Pairing of 12 active spin-½ fermions in momentum shells of a periodic cube: quasi-spin bounds

The model keeps four levels at ε = 0, 1, 2, 3 (in model units), with room for 1, 6, 12, 8 time-reversed pairs. Of the 12 spin-½ fermions, two in level 2 stay unpaired (seniority 2), and their fixed energy 2 is left out. With p_j pairs in level j, and S₊ = Σ S_j₊ creating a pair in any state,
H = 2 p₂ + 4 p₃ + 6 p₄ − G S₊S₋, G = 0.3.
Bound the lowest energy E in this sector.

Bounds are rounded outwards (lower ones down, upper ones up), and the terms that go into them to the safe side. Gaps come from the printed numbers, unless stated otherwise.

Blocking leaves Ω = 1, 4, 12, 8 places for 5 pairs. The levels are quasi-spins 1/2, 2, 6, 4, with S_j₊S_j₋ = p_j(Ω_j − p_j + 1). The Fermi sea p = (1, 4, 0, 0) gives E ≤ 8 − 0.3·(1·1 + 4·1) = 6.5. The total quasi-spin is ≤ 25/2, so its Casimir gives S₊S₋ ≤ 5·21 = 105 and E ≥ 8 − 0.3·105 = −23.5. The state φ that attains 105 fills each level to 1/5, and has energy (1/5)·104 − 31.5 ≤ −10.70.

Schur complement. The state φ draws 5 of 25 places without replacement, so its energy variance is (5·20/24)·[496/25 − (104/25)²] ≤ 10.56. Orthogonal to φ the quasi-spin is ≤ 23/2, so S₊S₋ ≤ 4·20 and H ≥ 8 − 0.3·80 = −16. The lower root of (−10.7 − E)(−16 − E) = 10.56 gives E ≥ −17.55.

Cauchy–Schwarz. With weights w = 0.1, 0.19, 0.44, 0.27 of sum 1, S₊S₋ ≤ Σ S_j₊S_j₋/w_j, so H ≥ Σ f_j(p_j) with convex f_j:
f₁ = −(0.3/0.1) p(2 − p), increments −3.00
f₂ = 2 p − (0.3/0.19) p(5 − p), increments −4.32, −1.16, 2.00, 5.16
f₃ = 4 p − (0.3/0.44) p(13 − p), increments −4.18, −2.82, −1.45, −0.09, …, 10.82
f₄ = 6 p − (0.3/0.27) p(9 − p), increments −2.89, −0.67, 1.56, 3.78, 6.00, 8.22, 10.44, 12.67
The 5 smallest increments end at −2.82 (next: −1.45) and give p = (1, 1, 2, 1), so E ≥ −3 − 4.316 − 7 − 2.889 ≥ −17.21.

Two-level pieces. Write H as a sum of three pieces, each with one step of the spectrum and a share of G, so that E is at least the sum of their minima. With q pairs above level k, a piece is tridiagonal in q, for two quasi-spins that Perron–Frobenius makes maximal.
k | piece | quasi-spins | q | lowest ≥
1 | 2 q − 0.069 S₊S₋ | 1/2, 12 | 4 to 5 | 1.775
2 | 2 q − 0.132 S₊S₋ | 5/2, 10 | 0 to 5 | −6.859
3 | 2 q − 0.099 S₊S₋ | 17/2, 4 | 0 to 5 | −8.356
Piece 1 has diagonal (2.135, 3.1) and off-diagonal −0.069·(10). Shifted by −1.775, its pivots are 0.360, 0.0025 > 0.
Piece 2 has diagonal (−0.66, −1.696, −2.204, −2.184, −1.636, −0.56) and off-diagonal −0.132·(10, √304, √486, √544, 20). Shifted by 6.859, its pivots are 6.20, 4.88, 3.57, 2.30, 1.11, 0.0042 > 0.
Piece 3 has diagonal (−6.435, −4.336, −1.841, 1.05, 4.337, 8.02) and off-diagonal −0.099·(√520, 28, √810, √640, √340). Shifted by 8.356, its pivots are 1.92, 1.37, 0.894, 0.523, 0.701, 12 > 0.
Summing all three, E ≥ −13.44.

Barta. No off-diagonal element of H is positive, so E is at least the least local energy Hψ/ψ of any ψ > 0. With the amplitude Π x_j^p_j on each placement of the 5 pairs, Hψ/ψ = Σ 2ε_j p_j − G[5 + (Σ p_j/x_j)(Σ (Ω_j − p_j) x_j)]. For x = 1, 0.743, 0.541, 0.43, the five lowest of the 35 fillings p and the highest are
(0, 0, 5, 0): 20 − 0.3·(5 + 9.24215·11.199) ≥ −12.551
(1, 0, 4, 0): 16 − 0.3·(5 + 8.3938·10.74) ≥ −12.545
(1, 4, 0, 0): 8 − 0.3·(5 + 6.3836·9.932) ≥ −12.521
(0, 0, 0, 5): 30 − 0.3·(5 + 11.628·11.754) ≥ −12.503
(0, 0, 4, 1): 22 − 0.3·(5 + 9.7193·11.31) ≥ −12.478
(0, 3, 0, 2): 18 − 0.3·(5 + 8.68885·10.815) ≥ −11.691
So E ≥ −12.551.

The projected BCS state (S₁₊ + 0.72 S₂₊ + 0.54 S₃₊ + 0.42 S₄₊)⁵|blocked⟩/5! has a squared norm of about 156, the t⁵ coefficient of (1 + t) (1 + 0.5184 t)⁴ (1 + 0.2916 t)¹² (1 + 0.1764 t)⁸. It has ⟨p⟩ ≈ 0.469, 1.22, 2.32, 0.996 and, from unrounded values, Σ 2ε_j⟨p_j⟩ ≤ 17.68094 and ⟨S₊S₋⟩ ≥ 99.67714, so E ≤ 17.68094 − 0.3·99.67714 ≤ −12.2222. Barta's least and greatest local energies Hψ/ψ for a converged ψ > 0 (35 components, 10 ms) give −12.2231 ≤ E ≤ −12.2230, with ⟨p⟩ ≈ 0.472, 1.23, 2.30, 0.999. That upper bound is a gain of 18.723 on the sea, of which this projected state misses 0.0043%.

The column G = 0.3 gives the gap from each lower bound above to −12.2230, as a share of that gain. The other two use their own gains, and retuned, unrounded bounds.
method | G = 0.075 | G = 0.3 | G = 1.2 | time
Casimir | 1043% | 60% | 12% | <1 ms
Schur | 893% | 28% | 0.22% | <1 ms
Cauchy–Schwarz | 181% | 27% | 12% | 90 ms
two-level pieces | 126% | 6.5% | 0.28% | 20 ms
Barta | 108% | 1.8% | 0.064% | 30 ms